Order of two Bloch levels at Γ in a face-centred cubic lattice with space group Fd3̄c

A particle in the infinite continuum has H = −∇² + V, with

V = 3 C₁ − 5 C₂ − C₃
C₁ = cos(2x + 2y) − cos(2x − 2y) + cyclic
C₂ = cos 4x + cos 4y + cos 4z
C₃ = cos(5x + 3y + z) + cos(5x + 3y − z) − cos(5x − 3y + z) + cos(5x − 3y − z) − cos(5x + y + 3z) + cos(5x + y − 3z) − cos(5x − y + 3z) − cos(5x − y − 3z) + cyclic

Lengths are in units of a/2π and energies of (2πħ/a)²/2m, for a cube of side a. Reciprocal vectors G = (h, j, l) have integer entries that are all even or all odd, and |G|² = h² + j² + l².

At Bloch vector k = (0, 0, 0), sector A is even under (x, y, z) → (−x, y + π/2, z + π/2), and odd under (y + π, x, z) and (−z + π/2, y, −x + 3π/2). Sector B is odd under (−x, y + π/2, z + π/2), (−y + 3π/2, −x + π/2, z) and (z, y + π, x). Bound their lowest levels, E_A and E_B, and Δ = E_B − E_A. “+ cyclic” adds the two images, under x → y → z → x, of all the terms before it in its sum.

Bounds are rounded outwards (lower ones down, upper ones up), and each term in a sum's upper bound is rounded up. Percentages, and bounds on Δ for this V, come from the printed numbers.

Term by term V ≥ −(3×6 + 5×3 + 1×24) = −57, and subdividing the cell proves V ≥ v = −15.1.

Sector A has symmetrized waves of kinetic energy 3, 11, 19, …, of which six are needed.

function | kinetic energy t | mean square
f₁ = sin(x + y) sin z + cos(x − y) cos z | 3 | 1/2
f₂ = cos(3x + y + z) + cos(3x + y − z) + cos(3x − y + z) − cos(3x − y − z) + cyclic | 11 | 6
f₃ = cos(3x + 3y + z) − cos(3x + 3y − z) + cos(3x − 3y + z) + cos(3x − 3y − z) + cyclic | 19 | 6
f₄ = cos(5x + y + z) − cos(5x + y − z) − cos(5x − y + z) − cos(5x − y − z) + cyclic | 27 | 6
f₅ = sin 6x sin 2y − sin 6x sin 2z + cyclic | 40 | 3/2
f₆ = sin 6x cos 4y sin 2z − sin 6x sin 2y cos 4z + cyclic | 56 | 3/4

C₁f₁ = −(3/2) f₁ + (1/2) f₂ − (1/4) f₃
C₂f₁ = (1/4) f₂ − (1/4) f₄
C₃f₁ = −f₅ + f₆
Vf₁ = −4.5 f₁ + 0.25 f₂ − 0.75 f₃ + 1.25 f₄ + f₅ − f₆

So f₁ has energy θ = 3 − 4.5 = −1.5, and squared couplings (after normalization) w₂ = 0.25²×12 = 0.75, w₃ = 0.75²×12 = 6.75, w₄ = 1.25²×12 = 18.75, w₅ = 1²×3 = 3 and w₆ = 1²×(3/2) = 1.5. Orthogonal to f₁, H ≥ t + v ≥ 11 − 15.1 = −4.1. By the Schur complement, any E below −4.1 with Σ w/(t + v − E) ≤ θ − E is a lower bound. At E = −4.74 the sum is 0.75/0.64 + 6.75/8.64 + 18.75/16.64 + 3/29.64 + 1.5/45.64 ≤ 1.172 + 0.782 + 1.127 + 0.102 + 0.033 = 3.216, and θ − E = 3.24, so E_A ≥ −4.74. Temple's inequality gives nothing from f₁, since −4.1, the bound on the sector's second level, doesn't exceed θ. V averages −1.5 in f₄, so f₁ + u f₄ has energy (−1.5 + 30 u + 306 u²)/(1 + 12 u²), and u = −0.045 gives E_A ≤ −2.17.

Sector B starts at t = 3, 11, 19, …, of which seven are needed.

function | t | mean square
g₁ = sin(x + y) cos z + cos(x − y) sin z | 3 | 1/2
g₂ = sin(3x + y + z) − sin(3x + y − z) − sin(3x − y + z) − sin(3x − y − z) + cyclic | 11 | 6
g₃ = sin(3x + 3y + z) + sin(3x + 3y − z) − sin(3x − 3y + z) + sin(3x − 3y − z) + cyclic | 19 | 6
g₄ = cos 4x sin 2y − cos 4x sin 2z + cyclic | 20 | 3/2
g₅ = sin(5x + y + z) + sin(5x + y − z) + sin(5x − y + z) − sin(5x − y − z) + cyclic | 27 | 6
g₆ = sin 6x cos 4y − sin 6x cos 4z + cyclic | 52 | 3/2
g₇ = cos 6x sin 4y cos 2z − cos 6x cos 2y sin 4z + cyclic | 56 | 3/4

C₁g₁ = −(3/2) g₁ + (1/2) g₂ + (1/4) g₃
C₂g₁ = (1/4) g₂ + (1/4) g₅
C₃g₁ = −g₄ + g₆ + g₇
Vg₁ = −4.5 g₁ + 0.25 g₂ + 0.75 g₃ + g₄ − 1.25 g₅ − g₆ − g₇

Here θ = 3 − 4.5 = −1.5, and w₂ = 0.25²×12 = 0.75, w₃ = 0.75²×12 = 6.75, w₄ = 1²×3 = 3, w₅ = 1.25²×12 = 18.75, w₆ = 1²×3 = 3 and w₇ = 1²×(3/2) = 1.5. E must stay below 11 − 15.1 = −4.1. At E = −4.84 the sum is 0.75/0.74 + 6.75/8.74 + 3/9.74 + 18.75/16.74 + 3/41.74 + 1.5/45.74 ≤ 1.014 + 0.773 + 0.309 + 1.121 + 0.072 + 0.033 = 3.322, and θ − E = 3.34, so E_B ≥ −4.84. Temple fails, as −4.1 ≤ θ. V averages −1.5 in g₅, so g₁ + u g₅ has energy (−1.5 − 30 u + 306 u²)/(1 + 12 u²), and u = 0.045 gives E_B ≤ −2.17.

So far −2.67 ≤ Δ ≤ 2.57, which leaves the order open. Now let P project on a sector's n functions of least kinetic energy, listed above or not. Ritz's upper bound ignores the rest. Schur's lower bound keeps the couplings to them, but lowers V to −15.1 among them. Aronszajn's lowers W = V + 15.1 ≥ 0 to WP(PWP)⁻¹PW, and also bounds the second level, which Temple's inequality needs.

sector | n | Ritz (upper) | Schur | Aronszajn | Temple | (upper − best lower)/splitting | time
A | 1 | −1.50 | −4.74 | −4.47 | no bound | 4414% | 4 ms
A | 3 | −1.91 | −3.06 | −2.87 | −4.69 | 1427% | 4 ms
A | 7 | −2.474 | −2.551 | −2.546 | −2.910 | 107% | 3 ms
A | 16 | −2.5244 | −2.5282 | −2.5281 | −2.5631 | 5.5% | 4 ms
A | 36 | −2.527552 | −2.527593 | −2.527592 | −2.528291 | 0.059% | 7 ms
A | 80 | −2.52758836 | −2.52758850 | −2.52758852 | −2.52759260 | 0.00021% | 15 ms
B | 1 | −1.50 | −4.84 | −4.51 | no bound | 4473% | 4 ms
B | 3 | −1.91 | −3.40 | −3.08 | −5.54 | 1739% | 5 ms
B | 7 | −2.49 | −2.64 | −2.64 | −3.32 | 223% | 4 ms
B | 16 | −2.5899 | −2.5959 | −2.5957 | −2.6554 | 8.6% | 4 ms
B | 38 | −2.594805 | −2.594889 | −2.594887 | −2.596421 | 0.12% | 7 ms
B | 87 | −2.59487913 | −2.59487947 | −2.59487949 | −2.59488995 | 0.00051% | 19 ms

Hence −0.06729111 ≤ Δ ≤ −0.06729063, and B is lower.

First-order perturbation theory gives Δ = 0, missing the splitting. Second order gives −1.5 − 0.75/8 − 6.75/16 − 18.75/24 − 3/37 − 1.5/53 ≈ −2.90626 for A, which is provably too low, by about 563% of |Δ|. For B it gives −1.5 − 0.75/8 − 6.75/16 − 3/17 − 18.75/24 − 3/49 − 1.5/53 ≈ −3.06287, which is provably too low, by about 695% of |Δ|.

By Hellmann–Feynman, ⟨C⟩ is a level's slope in that term's amplitude. The means in the converged states are uncertified, and the last column is proved.

term | mean in f₁ | in state A | in g₁ | in state B | Δ without the term
C₁ | −3/2 | −1.68 | −3/2 | −1.64 | [−0.223, −0.222]
C₂ | 0 | 0.23 | 0 | 0.25 | [−0.00716, −0.00715]
C₃ | 0 | 0.12 | 0 | 0.26 | [−0.000001, 0.000001]